The lowest band of a two-dimensional electron in a reversing magnetic field

H = −∂²/∂x² + (−i∂/∂y − A(x))² acts in the continuum plane. The field B = A′ is 2 for x < 0, −0.5 for 0 < x < 1.5 and 1 for x > 1.5, and A(0) = 0. Enclose E, the bottom of the spectrum.

Bounds are rounded outwards (lower ones down, upper ones up), and the least values of G and the parabolas' minima are rounded down. Gaps come from the printed numbers.

Here A = 2x, −½x and x − 2.25 in turn. For ψ = e^(iky)f(x), the potential for f is (A − k)², with lowest level E(k). The commutator of the two velocities gives H ≥ B ≥ −0.5. Keeping some kinetic energy, H ≥ −0.75∂²/∂x² + ½B, a potential with steps 1, −0.25 and 0.5 whose spectrum starts above 0.329.

From above, take f = 21 + 8x − 4x² on −1.5 < x < 3.5, and 0 elsewhere.
x | ∫f² | ∫f′² | ∫Af² | ∫A²f²
−1.5 to 0 | 1359/5 | 312 | −4563/20 | 10287/35
0 to 1.5 | 4329/5 | 24 | −27027/80 | 95337/560
1.5 to 3.5 | 7936/15 | 992/3 | −256/3 | 2224/21
The best k is ⟨A⟩ ≈ −0.3908, with energy 0.4000 + 0.3420 − 0.1527, so E ≤ 0.590.

At k = −0.4, for any continuous F, expanding ∫(f′ + Ff)² ≥ 0 bounds E(k) by the least of G = F′ − F² + (A + 0.4)².
x | F | G | least
below −0.5 | −0.32 + 1.6x | 1.6576 + 2.624x + 1.44x² | 0.462
−0.5 to −0.25 | −0.46 + 1.32x | 1.2684 + 2.8144x + 2.2576x² | 0.425
−0.25 to 0 | −0.53 + 1.04x | 0.9191 + 2.7024x + 2.9184x² | 0.425
0 to 0.25 | −0.53 + 0.56x | 0.4391 + 0.1936x − 0.0636x² | 0.439
0.25 to 0.5 | −0.52 + 0.52x | 0.4096 + 0.1408x − 0.0204x² | 0.443
0.5 to 0.75 | −0.5 + 0.48x | 0.39 + 0.08x + 0.0196x² | 0.434
0.75 to 1 | −0.47 + 0.44x | 0.3791 + 0.0136x + 0.0564x² | 0.421
1 to 1.25 | −0.47 + 0.44x | 0.3791 + 0.0136x + 0.0564x² | 0.449
1.25 to 1.5 | −0.42 + 0.4x | 0.3836 − 0.064x + 0.09x² | 0.444
1.5 to 1.75 | −0.6 + 0.52x | 3.5825 − 3.076x + 0.7296x² | 0.433
1.75 to 2 | −0.74 + 0.6x | 3.4749 − 2.812x + 0.64x² | 0.410
2 to 2.25 | −0.82 + 0.64x | 3.3901 − 2.6504x + 0.5904x² | 0.415
2.25 to 2.5 | −0.82 + 0.64x | 3.3901 − 2.6504x + 0.5904x² | 0.415
2.5 to 2.75 | −0.72 + 0.6x | 3.5041 − 2.836x + 0.64x² | 0.414
2.75 to 3 | −0.39 + 0.48x | 3.7504 − 3.3256x + 0.7696x² | 0.425
above 3 | −1.95 + x | 0.62 + 0.2x | 1.220
So E(−0.4) ≥ 0.410, against an uncertified estimate of 0.492.

Outside −4.75 ≤ k ≤ 4, |A − k| ≥ 4 for 0 ≤ x ≤ 1.5. Any zero of A − k then has 2.5 magnetic lengths of uniform field on each side. Cut out with Neumann ends, that oscillator starts above 0.98|B|, and the potential is higher everywhere else, so E(k) ≥ 0.98. In between, E(k) − k² is a minimum of functions linear in k, so it's concave and lies above its chords. Fine step potentials bound E(k) at each node:
k | E(k) ≥ | parabola below E back to the last node (rounded) | its minimum
−4.75 | 1.999 | – | –
−3.4 | 1.998 | k² + 8.1493k + 18.1455 | 1.542 at −4.07
−2 | 1.877 | k² + 5.3136k + 8.5041 | 1.445 at −2.66
−0.7 | 0.587 | k² + 1.7077k + 1.2924 | 0.563 at −0.85
−0.4 | 0.492 | k² + 0.7833k + 0.6453 | 0.492 at −0.4
−0.3 | 0.492 | k² + 0.7000k + 0.6120 | 0.489 at −0.35
0 | 0.579 | k² + 0.5900k + 0.5790 | 0.491 at −0.30
0.9 | 0.972 | k² − 0.4633k + 0.5790 | 0.525 at 0.23
2 | 0.999 | k² − 2.8755k + 2.7499 | 0.682 at 1.44
3 | 0.999 | k² − 5.0000k + 6.9990 | 0.749 at 2.50
4 | 0.999 | k² − 7.0000k + 12.9990 | 0.749 at 3.50
The weakest stretch, −0.4 to −0.3, gives E ≥ 0.489.

Finite elements at k = −0.352 give E ≤ 0.490388. Adding nodes where the bound is weakest, with each E(k) bounded to five places:
nodes | weakest k | lower | gap/max abs(B) | seconds
2 | −0.32 | −18 | 9.2 | 0.8
4 | 1.95 | −3.3 | 1.9 | 1
7 | −3.35 | 0.04 | 0.23 | 2
11 | −0.35 | 0.48978 | 3.0e-4 | 3
13 | −0.35 | 0.490332 | 2.8e-5 | 4
With 13 nodes, the parabolas stay above the unrounded upper bound outside [−0.36, −0.3], so any minimizing k lies there.

At k = −0.352, ⟨x⟩ ≈ 1.12, ⟨(A − k)²⟩ ≈ 0.167 and E″ ≈ 1.6, and the regions hold 0.1113, 0.5477 and 0.3410 of the state (uncertified). The band dips at least 0.509 below the bulk Landau level 1.